⁸Be in the p3/2–p1/2 shell model with a contact force

⁸Be is modelled as two protons and two neutrons outside an inert ⁴He core, in the finite basis of the orbits 0p3/2 and 0p1/2 at ε = 0 and 3 MeV. They interact only through the contact force −C b³ δ(r₁ − r₂), for oscillator orbitals of length b, with C = 50 MeV. Bound the ground-state energy E, the lowest of 51 levels.

Bounds are rounded outwards (lower ones down, upper ones up). Gaps come from the printed numbers.

Diagonal elements of the interaction V, in MeV:
p3/2–p3/2, J = 0…3: −2.65, −1.59, −0.53, −1.59
p3/2–p1/2, J = 1, 2: −2.65, −1.59 (T = 0) and 0, −1.06 (T = 1)
p1/2–p1/2, J = 0, 1: −1.32, −1.32
Between J = 0 pairs in p3/2, p1/2, V ≈ [−2.65, −1.87; −1.87, −1.32].

Average over all determinants of protons (p3/2)², neutrons (p3/2)². Pair counts times means of the unrounded V, isospin 0 then 1, are 2.5·(−1.587) + 3.5·(−0.882) for p3/2–p3/2. With Σε = 0, this centroid gives E ≤ −7.05.

H is the sum over 6 pairs of V + (ε₁ + ε₂)/3, whose lowest eigenvalues, with their (J, T), are at least −3.487 (0, 1), −3.377 (1, 0), −1.588 (3, 0) and −1.079 (2, 1). So E ≥ 6·(−3.487) ≥ −20.93. By Yang's bound one pair state holds at most 4·10/(2·12) = 5/3 pairs, so filling the multiplets gives E ≥ 5·(−3.487) + 1·(−3.377) ≥ −20.82.

Minimizing ⟨H⟩ over two-body density matrices that obey necessary conditions gives a lower bound. Coupled to good angular momentum, the matrix has 15 entries. D, Q and G require ⟨O†O⟩ ≥ 0 for O = aa, a†a† and a†a, and T1 and T2 require ⟨O†O + OO†⟩ ≥ 0 for a†a†a† and a†a†a, in blocks labelled by the rank and isospin of O. Where a row's optimum clearly violates a block not yet imposed, one is named.
conditions | blocks, largest size | E ≥ | gap | violated eigenvalue | time
D | 6, 3 | −20.917 | 81% | G(1, 0): −0.83 | 20 ms
DQ | 12, 3 | −20.917 | 81% | G(1, 0): −0.83 | 20 ms
DG | 14, 4 | −14.837 | 1.9% | T2(3/2, 1/2): −0.048 | 30 ms
DQG | 20, 4 | −14.837 | 1.9% | T2(3/2, 1/2): −0.048 | 30 ms
+T1 | 27, 5 | −14.794 | 1.3% | T2(3/2, 1/2): −0.039 | 40 ms
+T2 | 36, 17 | −14.708 | 0.22% | – | 90 ms
From above, Hartree–Fock (50 ms) gives −11.641 and diagonalization (51 states, 10 ms) gives −14.691. So −14.708 ≤ E ≤ −14.691 MeV, with the lower bound from the +T2 row, whose own certificate isn't printed. Gaps to that upper bound are shares of 7.641 MeV, the trial state's gain below the centroid.

In the trial state, the DQG certificate's squares make up its gap of 0.146 MeV (G 96%, D 4%). Of its 8 G blocks, these matter most. Listed, from unrounded values, are the lowest eigenvalue at the DQ optimum, the MeV lost if the block is dropped, its squares' value in the trial state, and the main transitions in its leading square.
block | eigenvalue | loss | value | transitions
(1, 0) | −0.83 | 5.0 | <0.001 | 37% p3/2→p3/2, 34% p1/2→p3/2, 21% p1/2→p1/2
(0, 1) | 0.34 | 0.088 | <0.001 | 66% p3/2→p3/2, 34% p1/2→p1/2
(2, 0) | −0.51 | 0.051 | 0.13 | 74% p1/2→p3/2, 26% p3/2→p1/2
(1, 1) | 0.00 | 0.019 | 0.004 | 52% p1/2→p3/2, 33% p3/2→p3/2, 11% p3/2→p1/2

The orbits' occupations (uncertified), and the number of pairs in the fullest J = 0 isotriplet, with I the total spin:
optimum | p3/2 | p1/2 | pairs | ⟨I²⟩
DQ | 3.33 | 0.67 | 6.00 | −26.0
DQG | 3.47 | 0.53 | 2.34 | 0.0
+T1 | 3.45 | 0.55 | 2.22 | 0.0
+T2 | 3.41 | 0.59 | 1.95 | 0.0
Hartree–Fock | 3.47 | 0.53 | 1.18 | 7.3
diagonalization | 3.41 | 0.59 | 1.92 | 0

Neighbouring nuclei, with the same H, have these two lower bounds and upper bound:
nucleus | DQG | +T2, proton number fixed exactly | E ≤
⁷Be | −7.89 | −7.31 | −7.10
⁸Be | −14.84 | −14.71 | −14.69
⁹Be | −18.93 | −17.19 | −16.25
¹⁰Be | −22.75 | −21.14 | −21.12
Removing a neutron from ⁸Be changes E by 7.38 to 7.61 MeV. E(⁷Be) + E(⁹Be) − 2E(⁸Be) is between 4.88 and 6.07, so ⁸Be lies below its neighbours' mean.